The equation of state of the Kondo lattice model on a chain with four-rings and three sites per cell

Spin-½ electrons move on an infinite one-dimensional lattice with sites A, B and C in each cell. Each site i also has a localized spin ½, labelled i′. Each cell's bonds, with the far end's cell offset in brackets, are of four types:
  α: A–C
  β: B–C
  γ: A–B(1), B–A(1)
  δ: B–B(1)
Coordination numbers are 3 for A, 5 for B, and 2 for C.

  H = −Σ_bonds t T_ij + Σ_sites J_K S_i·S_i′,

with T_ij = Σ_σ (c†_iσ c_jσ + h.c.), n_i = n_i↑ + n_i↓ and S_i the spin at i. Here t = 1 and J_K = 1.5. Let e(n) be the ground-state energy per site at n electrons per site. What do bounds on it prove about the chemical potential, the charge gap at n = 1/3 and phase separation?

Bounds are rounded outwards (lower ones down, upper ones up), the lines' intercepts down and trial values Φ up. Percentages come from the printed numbers.

Lower bounds come from Anderson's argument. In a symmetry-averaged state equivalent terms have equal means, so one cell of H − μ Σ n_i has the same mean as any cluster operator h with the same total coefficient for each type of term. That mean is at least the lowest level of h over all particle numbers, or the sum of these if several clusters share h. The coefficients are optimized on the sites A0 B0 C0 (I) and A0 B0 B1 (II), and then on B0 A1 B1 C1 B2, there with T_ij and S_i·S_j allowed on further pairs, in 1 s a point. Sites are named by position, so B1 is site B of cell 1. Upper bounds are from matrix-product states of bond dimension up to 56. The gap between the two is given relative to the energy that the upper bound gains over uncorrelated sites, filled at random so as to minimize just the on-site terms.

At n = 1/3, with sites numbered from 1 as listed, the coefficients on three sites, at μ = −3.62, round to
  h on I = −T_13 − T_23 + 0.41 S_1·S_1′ + 0.23 S_2·S_2′ + 1.5 S_3·S_3′ + 0.95 n_1 + 0.65 n_2 + 3.62 n_3.
  h on II = −2 T_13 − T_23 + 1.09 S_1·S_1′ + 0.51 S_2·S_2′ + 0.76 S_3·S_3′ + 2.67 n_1 + 0.74 n_2 + 2.23 n_3.
With 0, 1, 2, … electrons the lowest levels are about 0.00, −0.066, 0.26, 0.91, 1.97, 5.24, 10.44 on I; 0.00, −0.561, −0.560, 0.45, 2.01, 6.19, 11.28 on II. The proved minima give e ≥ [−0.0656 − 0.5606 − 3.62]/3 ≥ −1.416.

The table's other lower bounds, including all those on 5 sites, come from separate certificates that are not shown. Unless stated otherwise, what follows uses the better lower bound in each row. Each certificate holds at every density, as a line of slope μ below e(n).
n | lower bound, 3 sites | lower bound, 5 sites | upper bound | uncorrelated sites | gap | the better bound's line
1/6 | −0.746 | −0.724 | −0.619 | −0.188 | 24% | −0.15 − 3.449n
1/3 | −1.416 | −1.279 | −1.023 | −0.375 | 40% | −0.33 − 2.849n
1/2 | −1.943 | −1.560 | −1.311 | −0.563 | 33% | −0.938 − 1.245n
2/3 | −2.317 | −1.753 | −1.516 | −0.750 | 31% | −1.167 − 0.879n
5/6 | −2.528 | −1.891 | −1.649 | −0.938 | 34% | −1.346 − 0.655n
1 | −2.613 | −1.985 | −1.749 | −1.125 | 38% | −1.985
7/6 | −2.528 | −1.891 | −1.648 | −0.938 | 34% | −2.656 + 0.655n
Exactly, e(0) = 0 and e(2) = 0.

Since e is convex, its slopes on either side of n lie between those of any chords to a lower and a higher density. The best chords give:
  n = 1/6: μ ≥ (−0.724 − 0)/(1/6) ≥ −4.35 and μ ≤ (−1.023 + 0.724)/(1/6) ≤ −1.79
  n = 1/3: μ ≥ (−1.279 − 0)/(1/3) ≥ −3.84 and μ ≤ (−1.649 + 1.279)/0.5 ≤ −0.74
  n = 1/2: μ ≥ (−1.560 + 0.619)/(1/3) ≥ −2.83 and μ ≤ (−1.749 + 1.560)/0.5 ≤ −0.37
  n = 2/3: μ ≥ (−1.753 + 1.023)/(1/3) ≥ −2.19 and μ ≤ (−1.749 + 1.753)/(1/3) ≤ 0.02
  n = 5/6: μ ≥ (−1.891 + 1.023)/0.5 ≥ −1.74 and μ ≤ (−1.648 + 1.891)/(1/3) ≤ 0.73
  n = 1: μ ≥ (−1.985 + 1.311)/0.5 ≥ −1.35 and μ ≤ (0 + 1.985) ≤ 1.99
  n = 7/6: μ ≥ (−1.891 + 1.649)/(1/3) ≥ −0.73 and μ ≤ (0 + 1.891)/(5/6) ≤ 2.27
The charge gap at n = 1/3, the jump of the slope, is at most −0.74 + 3.84 = 3.1. Chords cannot show that it is positive.

If two densities coexist, e is linear between them. That rules out these pairs, and any that enclose them:
  0 and 1/2: mixed with weights 2/3 and 1/3, they have energy at least −0.520, but e(1/6) ≤ −0.619;
  1/6 and 5/6: mixed with weights 3/4 and 1/4, they have energy at least −1.016, but e(1/3) ≤ −1.023;
  1/3 and 7/6: mixed with weights 2/5 and 3/5, they have energy at least −1.647, but e(5/6) ≤ −1.649;
  5/6 and 2: mixed with weights 5/7 and 2/7, they have energy at least −1.351, but e(7/6) ≤ −1.648.

At a given μ the density minimizes e − μn. A line a + sn and a trial value Φ of e − μn then require a + (s − μ)n ≤ Φ.
  At μ = −2.5 the state with n = 1/6 reaches −0.202, so n ≥ (−0.202 + 0.150)/(−3.449 + 2.5) ≥ 0.05 and n ≤ (−0.202 + 0.938)/(−1.245 + 2.5) ≤ 0.59.
  At μ = −2 the state with n = 1/3 reaches −0.356, so n ≥ (−0.356 + 0.150)/(−3.449 + 2) ≥ 0.14 and n ≤ (−0.356 + 1.167)/(−0.879 + 2) ≤ 0.73.
  At μ = −1 the state with n = 2/3 reaches −0.849, so n ≥ (−0.849 + 0.150)/(−3.449 + 1) ≥ 0.28 and n ≤ (−0.849 + 2.656)/(0.655 + 1) ≤ 1.10.
  At μ = 0 the state with n = 1 reaches −1.749, so n ≥ (−1.749 + 1.167)/(−0.879) ≥ 0.66 and n ≤ (−1.749 + 2.656)/0.655 ≤ 1.39.